One electron on the bare nuclei of C₃H₄O₂ (SMILES CC(=O)C=O)

The 9 nuclei of C₃H₄O₂ are fixed by this idealized Z-matrix, in bohr and degrees:
C1
C2 C1 2.85
O3 C2 2.3 C1 125
C4 C2 2.85 C1 117 O3 180
O5 C4 2.3 C2 121 C1 0
H6 C1 2.05 C2 110 O3 −120
H7 C1 2.05 C2 110 O3 120
H8 C1 2.05 C2 109 O3 0
H9 C4 2.1 C2 114 C1 180
One nonrelativistic electron in ℝ³ has H = −½Δ − Σ Zᵢ/rᵢ in atomic units. We enclose the deepest levels of this ion, C₃H₄O₂³⁷⁺.

Bounds are rounded outwards (lower ones down, upper ones up). Percentages come from the printed numbers.

Near a nucleus Z, the other 8 attract by Φ + U₁ + U₂ + …, where the multipole Uₗ has the angular mean square (Mₗrˡ)²/(2l+1), so M₁ is the field. Its 1s level should be near e = −Z²/2 − Φ. Distances are shown rounded, but all sums use them unrounded.
C1: Φ = 6/2.85 + 8/4.58 + 6/4.86 + 8/5.36 + 3×1/2.05 + 1/6.70 ≈ 8.194, so e ≈ −26.194. The fields, 0.74 from C2, 0.38 from O3, 0.28 from O5, 0.25 from C4 and 4 more, combine to M₁ = 1.25; M₂ = 0.246 and M₃ = 0.201.
C2: Φ = 2×6/2.85 + 8/2.3 + 8/4.49 + 2×1/4.04 + 1/4.02 + 1/4.17 ≈ 10.454, so e ≈ −28.454. The fields, 1.5 from O3, 0.74 from C1, 0.74 from C4, 0.40 from O5 and 4 more, combine to M₁ = 0.386; M₂ = 0.752 and M₃ = 0.390.
O3: Φ = 6/4.58 + 6/2.3 + 6/4.42 + 8/6.49 + 2×1/5.88 + 1/4.84 + 1/4.79 ≈ 7.264, so e ≈ −39.264. The fields, 1.1 from C2, 0.31 from C4, 0.29 from C1, 0.19 from O5 and 4 more, combine to M₁ = 1.90; M₂ = 0.596 and M₃ = 0.223.
C4: Φ = 6/4.86 + 6/2.85 + 8/4.42 + 8/2.3 + 2×1/5.36 + 1/6.57 + 1/2.1 ≈ 9.628, so e ≈ −27.628. The fields, 1.5 from O5, 0.74 from C2, 0.41 from O3, 0.25 from C1 and 4 more, combine to M₁ = 1.20; M₂ = 0.741 and M₃ = 0.359.
O5: Φ = 6/5.36 + 6/4.49 + 8/6.49 + 6/2.3 + 2×1/5.33 + 1/7.36 + 1/3.90 ≈ 7.064, so e ≈ −39.064. The fields, 1.1 from C4, 0.30 from C2, 0.21 from C1, 0.19 from O3 and 4 more, combine to M₁ = 1.79; M₂ = 0.561 and M₃ = 0.219.

Cutting space into disjoint balls and their exterior, with Neumann conditions, lowers every level. For a nucleus alone in a ball of radius d, the slopes of hydrogen's regular s and p solutions at Zd give floors, in units of Z²: O (d = 1) has its first two levels above −0.501×64 and −0.159×64; C (d = 0.9) has its first two levels above −0.504×36 and −0.183×36; H (d = 0.6) has no level under −2.557. In C2's ball the others attract by at most Σ Z/(distance − 0.9) ≈ 2×6/1.95 + 8/1.4 + 8/3.59 + 2×1/3.14 + 1/3.12 + 1/3.27, which rounds up to 15.4. The exterior's potential is harmonic, so it is lowest on some ball's surface. For each ball, here are that attraction, the floors under its first two levels, and the floor under the potential on its surface.
ball | others | first | second | surface
C1 | 11.4 | −29.6 | −18.0 | −18.1
C2 | 15.4 | −33.6 | −22.0 | −22.1
O3 | 10.5 | −42.6 | −20.7 | −18.5
C4 | 14.1 | −32.3 | −20.7 | −20.8
O5 | 10.2 | −42.3 | −20.4 | −18.2
H9 (the worst H) | 11.5 | −14.1 | – | −13.2
So at most 5 levels lie under ρ = −22.1, set by C2's surface, and the ground energy is at least −42.6, against −722 for the united atom.

With that count, Temple's lower bound lies about σ²/(−22.1 − e) under the energy of a trial function with variance σ². A plain 1s has σ² ≈ M₁²/Z² + 9M₂²/2Z⁴ + 45M₃²/Z⁶. The factor 1 + Σ Uₗ(1/(lZ²) + r/((l+1)Z)), over l ≤ L, cancels those multipoles and gains about 9M₁²/4Z⁴ + 15M₂²/2Z⁶ + 525M₃²/8Z⁸.
C1: σ² ≈ 1.25²/36 + 0.246²/288 + 0.201²/1037 ≈ 0.044, and with every remainder bounded it is at most 0.045, costing 0.045/4.09 = 0.011. Polarizing gains 0.0027 + 9.7×10⁻⁶ + 1.6×10⁻⁶, and leaves σ² ≤ 0.00050, 0.00014, 8.4×10⁻⁵ for L = 1, 2, 3.
C2: σ² ≈ 0.386²/36 + 0.752²/288 + 0.390²/1037 ≈ 0.0062, and with every remainder bounded it is at most 0.0065, costing 0.0065/6.35 = 0.0010. Polarizing gains 0.00026 + 9.1×10⁻⁵ + 5.9×10⁻⁶, and leaves σ² ≤ 0.0023, 0.00022, 2.9×10⁻⁵ for L = 1, 2, 3.
O3: σ² ≈ 1.90²/64 + 0.596²/910 + 0.223²/5825 ≈ 0.057, and with every remainder bounded it is at most 0.058, costing 0.058/17.2 = 0.0034. Polarizing gains 0.0020 + 1.0×10⁻⁵ + 1.9×10⁻⁷, and leaves σ² ≤ 0.00058, 4.6×10⁻⁵, 3.3×10⁻⁵ for L = 1, 2, 3.
C4: σ² ≈ 1.20²/36 + 0.741²/288 + 0.359²/1037 ≈ 0.042, and with every remainder bounded it is at most 0.043, costing 0.043/5.53 = 0.0078. Polarizing gains 0.0025 + 8.8×10⁻⁵ + 5.0×10⁻⁶, and leaves σ² ≤ 0.0023, 0.00028, 9.9×10⁻⁵ for L = 1, 2, 3.
O5: σ² ≈ 1.79²/64 + 0.561²/910 + 0.219²/5825 ≈ 0.050, and with every remainder bounded it is at most 0.051, costing 0.051/17.0 = 0.0030. Polarizing gains 0.0018 + 9.0×10⁻⁶ + 1.9×10⁻⁷, and leaves σ² ≤ 0.00050, 3.8×10⁻⁵, 2.6×10⁻⁵ for L = 1, 2, 3.

Lehmann's method treats the 5 functions together: if (H−λ)(H−ρ) is negative on the span of m of them, m levels lie between λ and ρ. Terms between sites are bounded by Cauchy–Schwarz. This and Ritz's upper bounds take 0.5 s of interval arithmetic. The table has each level's enclosure without polarization, its widths before rounding as L grows, and the best enclosure.
level | near | L=0 | widths at L=1, 2, 3 | best | width/Φ
1 | O3 | [−39.2675, −39.2640] | 3×10⁻⁵, 2×10⁻⁶, 2×10⁻⁶ | [−39.266072, −39.266069] | 4×10⁻⁵%
2 | O5 | [−39.0669, −39.0638] | 3×10⁻⁵, 2×10⁻⁶, 1×10⁻⁶ | [−39.065624, −39.065622] | 3×10⁻⁵%
3 | C2 | [−28.4552, −28.4540] | 0.0004, 3×10⁻⁵, 6×10⁻⁶ | [−28.454459, −28.454452] | 7×10⁻⁵%
4 | C4 | [−27.6358, −27.6279] | 0.0004, 5×10⁻⁵, 2×10⁻⁵ | [−27.63064, −27.63061] | 0.0003%
5 | C1 | [−26.205, −26.194] | 0.0001, 3×10⁻⁵, 2×10⁻⁵ | [−26.19682, −26.19679] | 0.0004%

The O levels spread over at least 0.200, from O3 up to O5. The C levels spread over at least 2.25, from C2 up to C1. To more digits C1's e is in [−26.1940397, −26.1940396], so level 5 lies between 0.00275 and 0.00279 below it. The balls' −42.6 was 8.5% too low.